Weighted clusters for the spin-1/2 ring-exchange model on an eight-coordinated trigonal net, J = (1, 0.4), K = 0.05

Spins 1/2 sit on an infinite eight-coordinated trigonal net. Its 3D cell has six sites (A1 to A6), and A2(−1,0,0) is A2 shifted by (−1,0,0) cells. Each cell's 24 bonds form two symmetry classes:
class 1, J₁ = 1: A1–A2, A1–A2(−1,0,0), A1–A3, A1–A3(0,1,0), A2–A4, A2–A4(0,0,−1), A3–A5, A3–A5(0,0,−1), A4–A6, A4–A6(0,1,0), A5–A6, A5–A6(−1,0,0) (making a connected net)
class 2, J₂ = 0.4: A1–A2(0,0,−1), A1–A2(−1,1,0), A1–A3(0,0,1), A1–A3(−1,1,0), A2–A4(−1,0,0), A2–A4(0,1,−1), A3–A5(−1,0,0), A3–A5(0,1,−1), A4–A6(0,0,1), A4–A6(−1,1,0), A5–A6(0,0,−1), A5–A6(−1,1,0) (making separate nets)
H = Σ J Sᵢ·Sⱼ + K Σ R counts each bond once, with K = 0.05 and ħ = 1. Each cell has a term R on the rings A1–A2(−1,0,0)–A4(−1,1,−1)–A2(−1,1,0), A1–A2–A1(0,0,1)–A3(0,0,1), A1–A3(−1,1,0)–A5(−1,1,0)–A3(0,1,0), A2–A4(−1,0,0)–A6(−1,1,0)–A4, A3–A5(0,0,−1)–A6(−1,1,−1)–A5(0,1,−1) and A4–A6–A5(0,0,1)–A6(0,0,1). It is the cyclic permutation of the four spins plus its inverse. Bound the ground-state energy per site, e.

Bounds are rounded outwards (lower ones down, upper ones up). Unless stated otherwise, gaps and percentages come from the printed numbers.

Let c₁, c₂ be the means of ⟨S·S⟩ over each class and r that of ⟨R⟩ over the rings. Then e = 2c₁ + 0.8 c₂ + 0.05 r. One bond has S·S = −3/4, 1/4 at total spin 0, 1, with levels −0.75, 0.25 in class 1; −0.3, 0.1 in class 2. R lies between −2 and 2. Term by term, e ≥ −2 × 0.75 − 2 × 0.3 − 0.1 = −2.2000.

Any state bounds e from above. These repeat a unit along the given cell vectors, perhaps with commuting or disjoint gates on top, so that interval arithmetic can evaluate them on the infinite lattice.
optimized unit | repeated by | e ≤
six unentangled spins | (1,0,0) (0,1,0) (0,0,1) | −0.7 + 10⁻⁶
one 12-site cluster | (1,0,0) (1,0,−2) (0,1,0) | −0.7645
one 12-site cluster joined by one 4-site, two 3-site and one 2-site gate | (1,0,0) (1,0,−2) (0,1,0) | −0.7981

For Anderson's cluster bound, spread one cell's total couplings, 12 for c₁, 4.8 for c₂ and 0.3 for r, over the matching terms in a cluster, to make an operator W. Averaged over its symmetry copies, ⟨W⟩ = 6e in the ground state, so e ≥ λ/6 for its lowest eigenvalue λ. The weights can be tuned, and other terms added with weights that cancel over equivalent places, since neither changes that average. These are five of 46 clusters tried with tuned weights, each the best trade-off of bound and simplicity in its size range, except V, picked as a weaker contrast:
I, a class-2 bond with four of its 14 neighbours: A1, A2(0,0,−1), A3, A1(0,0,−1), A4(0,0,−1), A4(−1,0,−1)
II, a class-2 bond with six of its 14 neighbours: A1, A2(0,0,−1), A3, A1(0,0,−1), A4(0,0,−1), A2, A4(−1,0,−1), A1(1,0,−1)
III, A1 with six of its eight neighbours and four further sites: A1, A2, A3, A2(−1,0,0), A3(0,1,0), A2(−1,1,0), A3(−1,1,0), A5(−1,1,0), A4(−1,1,−1), A4(−1,0,0), A5(0,1,−1)
IV, A1 with its eight neighbours and four further sites: A1, A2, A3, A2(−1,0,0), A3(0,1,0), A2(−1,1,0), A3(−1,1,0), A2(0,0,−1), A3(0,0,1), A5(−1,1,0), A4(−1,1,−1), A4(−1,0,0), A5(0,1,−1)
V, a square with eight of its 24 neighbours and one further site: A1, A2, A1(1,−1,0), A3, A2(1,−1,0), A3(1,−1,0), A1(2,−2,0), A5, A4(0,0,−1), A2(0,−1,0), A3(1,0,0), A2(−1,0,0), A3(0,1,0)

The table has certified lower bounds on e, with the number of free weights in brackets. The gap is from a row's best bound to the best trial state's energy, relative to 0.8106, that state's depth below the infinite-temperature energy 0.0125.
cluster | sites | bonds by class | equal weights | tuned weights | added pair terms | added four-site terms | gap | seconds
I | 6 | 3+3 | −1.2196 | −1.1145 (4) | −1.1109 (7) | −1.1084 (13) | 38% | 0.1
II | 8 | 6+3 | −1.0770 | −0.9953 (7) | −0.9932 (13) | −0.9915 (19) | 24% | 0.4
III | 11 | 8+6 | −1.1539 | −0.9339 (5) | −0.9334 (12) | −0.9330 (35) | 17% | 3
IV | 13 | 8+8 | −1.1478 | −0.9071 (6) | −0.9027 (18) | not run | 13% | 4
V | 13 | 10+6 | −1.0425 | −0.9320 (6) | −0.9209 (18) | not run | 15% | 2
On IV, tuned weights close 69% of the gap from −1.1478 and added pair terms 1.3%.

Number the sites of IV from 1 to 13. Each row's terms share its weight evenly.
for | terms | equal weight | mean in a ground state of that W | tuned weight
c₁ | 1–2, 1–3 | 3 | −0.417 | 5.61
c₁ | 1–4, 1–5 | 3 | −0.229 | 5.88
c₁ | 4–12, 5–13 | 3 | −0.644 | 0.26
c₁ | 6–11, 7–10 | 3 | −0.722 | 0.25
c₂ | 1–6, 1–7 | 1.2 | −0.094 | 2.68
c₂ | 1–8, 1–9 | 1.2 | −0.218 | 2.5
c₂ | 2–12, 3–13 | 1.2 | −0.274 | −0.28
c₂ | 4–11, 5–10 | 1.2 | −0.106 | −0.1
r | 1–4–11–6, 1–7–10–5 | 0.3 | −0.060 | 0.3
Equal weights let c₁ be −0.722 on 6–11 but −0.229 on the equivalent 1–4. Tuning gives these two terms the weights 0.13 and 2.9, and both means become −0.351 in a mixture of the tuned W's lowest states. For total Sᶻ = 1/2, 3/2, 5/2, 7/2, 9/2, W's lowest levels are −5.4423, −5.4423, −5.4423, −5.4415, −5.4373, and no other sector goes below the least of them. With these rounded weights, interval Cholesky factorization proves W ≥ −5.4423, so e ≥ −0.9071.

That optimum still tells apart operators that the lattice makes equivalent. Added terms equalize the sets (a), (b) and (c) in turn, each the best of up to four tried, using six of the twelve further free weights.
set | added terms | mean just before its turn | weight
(a) | S·S on 1–12, 1–13 | 0.232 | −2.904
(a) | S·S on 2–5, 3–4 | 0.246 | 2.307
(a) | S·S on 4–7, 5–6 | 0.241 | 0.715
(a) | S·S on 10–12, 11–13 | 0.235 | −0.118
(b) | S·S on 1–10, 1–11 | 0.236 | −1.137
(b) | S·S on 2–9, 3–8 | 0.244 | 0.77
(b) | S·S on 10–11 | 0.244 | 0.367
(c) | S·S on 4–13, 5–12 | −0.330 | −0.121
(c) | S·S on 6–13, 7–12 | −0.304 | 0.121
The nine earlier weights are now 5.758, 5.842, 0.126, 0.274, 2.544, 2.546, −0.373, 0.083, 0.3. With this rounding, W ≥ −5.4204, so e ≥ −0.9034, a gain of 0.0037. With unrounded weights, the three steps bring 65%, 27% and 8% of the gain. The table's −0.9027 comes from a separate certificate, with all 18 free weights tuned to seven decimals.

The best lower bound is the table's entry for IV with added pair terms, whose certificate isn't printed. So −0.9027 ≤ e ≤ −0.7981, which is 0.0981 to 0.2027 below the unentangled state's −0.7.
uncertified mean | optimum of cluster IV | best trial state | difference × coefficient in e
c₁ | −0.3462 | −0.3124 | 0.0676
c₂ | −0.2571 | −0.2175 | 0.0317
r | −0.0920 | 0.0134 | 0.0053
The last column adds up to 0.1046, which is cluster IV's gap.

Retuning cluster IV, without added terms, at other values of K gives these bounds, beside its uncertified means:
K | e ≥ | c₁ | c₂ | r
−0.55 | −1.3860 | −0.20 | −0.13 | 1.60
−0.35 | −1.0977 | −0.29 | −0.18 | 1.08
−0.15 | −0.9492 | −0.34 | −0.24 | 0.48
0.25 | −0.9928 | −0.31 | −0.22 | −0.75
0.45 | −1.1995 | −0.24 | −0.18 | −1.30
0.85 | −1.7538 | −0.20 | −0.17 | −1.42
Used as a trial state at another K, the original ground state has energy e + (r)(K − 0.05), which can't be below that row's bound. Since e ≤ −0.7981, K = 0.25 gives r ≥ (−0.9928 + 0.7981)/0.2 ≥ −0.974 and K = −0.35 gives r ≤ (−1.0977 + 0.7981)/(−0.4) ≤ 0.749.